Checking a proposed bound for the Majorana–Hubbard model on a triangle with three tails

The γᵢ are Hermitian, with γᵢγⱼ + γⱼγᵢ = 2δᵢⱼ, and act on 8 states, of both fermion parities. A string is a Hermitian product such as iγ₁γ₂, and squares to 1. A bound on the lowest eigenvalue E₀ is claimed by adding the numbered lines. Is the proof sound, and is the claim true?
  (a) H = −iγ₁γ₂ − iγ₁γ₃ − iγ₁γ₄ − iγ₂γ₃ − iγ₂γ₅ − iγ₃γ₆ − γ₁γ₂γ₃γ₆ − γ₁γ₃γ₄γ₆ − γ₂γ₃γ₅γ₆
    (1) −iγ₁γ₂ − iγ₃γ₆ − γ₁γ₂γ₃γ₆ ≥ −1, as the strings commute, and their product keeps the three terms from all being negative
    (2) −iγ₁γ₃ − iγ₁γ₄ ≥ −1, as when one string is ±1 the rest have mean 0
    (3) −iγ₂γ₃ − iγ₂γ₅ ≥ −1, as when one string is ±1 the rest have mean 0
    (4) −γ₁γ₃γ₄γ₆ ≥ −1
    (5) −γ₂γ₃γ₅γ₆ ≥ −1
    Claim: E₀ ≥ −5
  (b) H = iγ₁γ₂ + iγ₁γ₃ − 2iγ₁γ₄ − 2iγ₂γ₃ + iγ₂γ₅ + iγ₃γ₆ + γ₁γ₂γ₄γ₅ + γ₂γ₃γ₅γ₆
    (1) iγ₂γ₅ + iγ₃γ₆ + γ₂γ₃γ₅γ₆ ≥ −1, as one term is frustrated
    (2) iγ₁γ₂ + iγ₁γ₃ − 2iγ₂γ₃ − 2iγ₁γ₄ ≥ −√10, as these anticommute
    (3) γ₁γ₂γ₄γ₅ ≥ −1
    Claim: E₀ ≥ −2 − √10
  (c) H = 2iγ₁γ₂ + 2iγ₁γ₃ − 2iγ₁γ₄ + 2iγ₂γ₃ − 2iγ₂γ₅ − 2iγ₃γ₆ − γ₁γ₂γ₄γ₅ − γ₁γ₃γ₄γ₆
    (1) 2iγ₁γ₂ + 2iγ₁γ₃ − 2iγ₁γ₄ ≥ −2√3, as these anticommute
    (2) 2iγ₂γ₃ − 2iγ₂γ₅ − 2iγ₃γ₆ ≥ −2√3, as these anticommute
    (3) −γ₁γ₂γ₄γ₅ ≥ −1
    (4) −γ₁γ₃γ₄γ₆ ≥ −1
    Claim: E₀ ≥ −2 − 4√3

Proved bounds are rounded outwards (lower ones down, upper ones up). Percentages come from the rounded numbers as printed.

(a) Line by line:
(1) (−iγ₁γ₂)(−iγ₃γ₆) = −γ₁γ₂γ₃γ₆, so when the first two terms are negative the third is positive. The cheapest term to give up leaves −1.
(2) (−iγ₁γ₃ − iγ₁γ₄)² = 2, so the minimum is −√2, not −1. It is reached where no one string is ±1.
(3) (−iγ₂γ₃ − iγ₂γ₅)² = 2, so the minimum is −√2, not −1. It is reached where no one string is ±1.
(4) (−γ₁γ₃γ₄γ₆)² = 1, so the minimum is −1.
(5) (−γ₂γ₃γ₅γ₆)² = 1, so the minimum is −1.
The left sides add up to H. With lines (2) and (3) corrected, the argument proves only E₀ ≥ −1 − √2 − √2 − 1 − 1 = −3 − 2√2 ≥ −5.8285, against the claimed −5.

For an upper bound, start from the state with iγ₁γ₄ = iγ₂γ₅ = iγ₃γ₆ = 1. With c = cos θ and s = sin θ, U = exp(iθG/2) has U†PU = cP + i·sPG if P anticommutes with G. Apply U in turn for
  G = iγ₂γ₆, c₁ = 24/25, s₁ = 7/25
  G = iγ₁γ₆, c₂ = 24/25, s₂ = 7/25
Only products of the fixed strings have nonzero means in the starting state, so ⟨iγ₁γ₂⟩ = ⟨γ₁γ₂γ₃γ₆⟩ = 0, ⟨iγ₁γ₃⟩ = c₁s₂ = 168/625, ⟨iγ₁γ₄⟩ = ⟨γ₂γ₃γ₅γ₆⟩ = c₂ = 24/25, ⟨iγ₂γ₃⟩ = s₁ = 7/25, ⟨iγ₂γ₅⟩ = ⟨γ₁γ₃γ₄γ₆⟩ = c₁ = 24/25, ⟨iγ₃γ₆⟩ = c₁c₂ = 576/625. This gives ⟨H⟩ = −168/625 − 24/25 − 7/25 − 24/25 − 576/625 − 24/25 − 24/25 = −5.3104. That is below the claimed bound, so the claim is false.

Hence −5.8285 ≤ E₀ ≤ −5.3104, a gap of 9.8% of the trial energy's depth below the spectrum's mean (at 0). Numerically (uncertified) E₀ ≈ −5.3511, so the lower bound has 92% of the slack.

(b) Line by line:
(1) (iγ₂γ₅)(iγ₃γ₆) = γ₂γ₃γ₅γ₆, so when the first two terms are negative the third is positive. The cheapest term to give up leaves −1.
(2) iγ₂γ₃ and iγ₁γ₄ commute, and leave the cross term 2(−2iγ₂γ₃)(−2iγ₁γ₄) = −8γ₁γ₂γ₃γ₄. The square is 10 − 8γ₁γ₂γ₃γ₄, so the minimum is −3√2, not −√10.
(3) (γ₁γ₂γ₄γ₅)² = 1, so the minimum is −1.
The left sides add up to H. With line (2) corrected, the argument proves only E₀ ≥ −1 − 3√2 − 1 = −2 − 3√2 ≥ −6.2427, against the claimed −2 − √10 ≈ −5.1623.

For an upper bound, start from the state with iγ₂γ₃ = iγ₁γ₄ = iγ₅γ₆ = 1. Apply U in turn for
  G = iγ₃γ₅, c₁ = 15/17, s₁ = −8/17
  G = iγ₃γ₄, c₂ = 40/41, s₂ = 9/41
  G = iγ₂γ₄, c₃ = 40/41, s₃ = 9/41
Then ⟨iγ₁γ₂⟩ = −c₂s₃ = −360/1681, ⟨iγ₁γ₃⟩ = −s₂ = −9/41, ⟨iγ₁γ₄⟩ = c₂c₃ = 1600/1681, ⟨iγ₂γ₃⟩ = c₁c₂c₃ = 24000/28577, ⟨iγ₂γ₅⟩ = s₁c₃ = −320/697, ⟨iγ₃γ₆⟩ = −s₁c₂ = 320/697, ⟨γ₁γ₂γ₄γ₅⟩ = s₁c₂ = −320/697, ⟨γ₂γ₃γ₅γ₆⟩ = −c₂c₃ = −1600/1681. This gives ⟨H⟩ = −360/1681 − 9/41 − 2·(1600/1681) − 2·(24000/28577) − 320/697 + 320/697 − 320/697 − 1600/1681 ≤ −5.4278. That is below the claimed bound, so the claim is false.

Hence −6.2427 ≤ E₀ ≤ −5.4278, a gap of 15% of the trial energy's depth below the spectrum's mean (at 0). Numerically E₀ ≈ −5.4373, so the lower bound has 99% of the slack.

(c) Line by line:
(1) (2iγ₁γ₂ + 2iγ₁γ₃ − 2iγ₁γ₄)² = 12, so the minimum is −2√3.
(2) iγ₂γ₅ and iγ₃γ₆ commute, and leave the cross term 2(−2iγ₂γ₅)(−2iγ₃γ₆) = 8γ₂γ₃γ₅γ₆. The square is 12 + 8γ₂γ₃γ₅γ₆, so the minimum is −2√5, not −2√3.
(3) (−γ₁γ₂γ₄γ₅)² = 1, so the minimum is −1.
(4) (−γ₁γ₃γ₄γ₆)² = 1, so the minimum is −1.
The left sides add up to H. With line (2) corrected, the argument proves only E₀ ≥ −2√3 − 2√5 − 1 − 1 = −2 − 2√3 − 2√5 ≥ −9.9363, against the claimed −2 − 4√3 ≈ −8.9282.

For an upper bound, start from the state with iγ₁γ₄ = iγ₂γ₅ = iγ₃γ₆ = 1. Apply U in turn for
  G = iγ₃γ₄, c₁ = 12/13, s₁ = 5/13
  G = iγ₂γ₄, c₂ = 12/13, s₂ = 5/13
  G = iγ₂γ₆, c₃ = 24/25, s₃ = −7/25
Then ⟨iγ₁γ₂⟩ = −c₁s₂c₃ = −288/845, ⟨iγ₁γ₃⟩ = −s₁ = −5/13, ⟨iγ₁γ₄⟩ = c₁c₂ = 144/169, ⟨iγ₂γ₃⟩ = c₁s₃ = −84/325, ⟨iγ₂γ₅⟩ = ⟨γ₁γ₃γ₄γ₆⟩ = c₂c₃ = 288/325, ⟨iγ₃γ₆⟩ = ⟨γ₁γ₂γ₄γ₅⟩ = c₁c₃ = 288/325. This gives ⟨H⟩ = 2·(−288/845) + 2·(−5/13) − 2·(144/169) + 2·(−84/325) − 2·(288/325) − 2·(288/325) − 288/325 − 288/325 ≤ −8.9888. That is below the claimed bound, so the claim is false.

Hence −9.9363 ≤ E₀ ≤ −8.9888, a gap of 11% of the trial energy's depth below the spectrum's mean (at 0). Numerically E₀ ≈ −9.0327, so the lower bound has 95% of the slack.